The best order of 5 unequal ions on a ring

5 classical particles move on a circle of radius 1: 1 of kind A (charge q = 2), 2 of kind B (charge q = 6) and 2 of kind C (charge q = 9). A pair at chord distance r adds qq′/r. Find the order in the ground state, and enclose its energy E₀.

Bounds, including the cost of other orders, are rounded outwards (lower ones down, upper ones up), and the closest rival's energy down and its slack up. Percentages come from the printed bounds.

Clusters first. Each pair is best off diametrically opposite, which gives AB 2 × 6, AC 2 × 9, BB 1 × 18, BC 4 × 27, CC 1 × 40.5. So E₀ ≥ 196.5. The sum of a triple's three such pair energies has the minimum (certified as below) ABB 33.750 (×1), ABC 46.755 (×4), ACC 64.564 (×1), BBC 82.851 (×2), BCC 108.713 (×2). Each pair lies in 3 triples, and dividing the total by 3 gives E₀ ≥ 222.82. The 5 clusters of 4, divided by 3, give 243.95.

In a fixed cyclic order a pair's angle θ stays between 0 and 2π, and with r = 2 sin(θ/2) its energy has a second derivative of at least (1/8)qq′. Under shifts δ with Σqδ = 0, the pairs' Taylor terms ½ × (1/8)qq′(δ − δ′)² add up to 2Σqδ², as Σq = 32. So trial angles with net torques G (per radian) bound their whole order by E ≥ E_trial − Σ (1/8)G²/q. Take ACBBC at 0, 62, 144, 216, 298 degrees. For each later particle, a row gives the distance, the pair energy and the torque on that particle, each calculated from the angles.
A₁ | 1.03, 17.47444, 14.541 | 1.902, 6.30877, 1.025 | 1.902, 6.30877, −1.025 | 1.03, 17.47444, −14.541
C₂ | 1.312, 41.15483, 23.672 | 1.949, 27.71021, 3.199 | 1.766, 45.86909, −12.195
B₃ | 1.176, 30.62343, 21.075 | 1.949, 27.71021, 3.199
B₄ | 1.312, 41.15483, 23.672
particle | G | slack
A₁ | 0 | 0
C₂ | −0.135 | 0.000253
B₃ | 0.423 | 0.00373
B₄ | −0.423 | 0.00373
C₅ | 0.135 | 0.000253
The rows' pair energies sum to 47.56642 + 114.73413 + 58.33364 + 41.15483. The minimum for ACBBC is therefore in [261.7810, 261.7891].

trial for ACBBC | lower | upper | gap/E₀
equal spacing | 253 | 266 | 5.0%
equilibrium rounded to 5° | 261.17 | 261.98 | 0.31%
equilibrium rounded to 1° | 261.7810 | 261.7891 | 0.0031%
equilibrium rounded to 0.1° | 261.787514 | 261.787542 | 1.1×10⁻⁵%
Measured from the final upper bound, the cluster bounds leave 25%, 15% and 6.8%.

The closest rival, ABCBC, taken at 0, 52, 134, 217, 299, has the torques 0.004, −0.12, 0.029, −0.507, 0.593, so it can't go below its energy less its slack, 261.964 − 0.011 = 261.953. Certifying all 4 orders (up to rotation and reflection) at their equilibria, in interval arithmetic, took under 0.01 s.
rank | order | spacings, each to the nearest degree | E, at least
1 | ACBBC | 62, 82, 72, 82, 62 | 261.787532
2 | ABCBC | 52, 82, 83, 83, 61 | 261.961
3 | ABBCC | 52, 71, 82, 94, 61 | 262.151
4 | ABCCB | 51, 82, 95, 82, 51 | 262.380
The first equilibrium's energy is at most 261.787533. So 261.787532 ≤ E₀ ≤ 261.787533, and the ground state is ACBBC. Any inequivalent order costs at least 0.17 more, about 0.065% of E₀.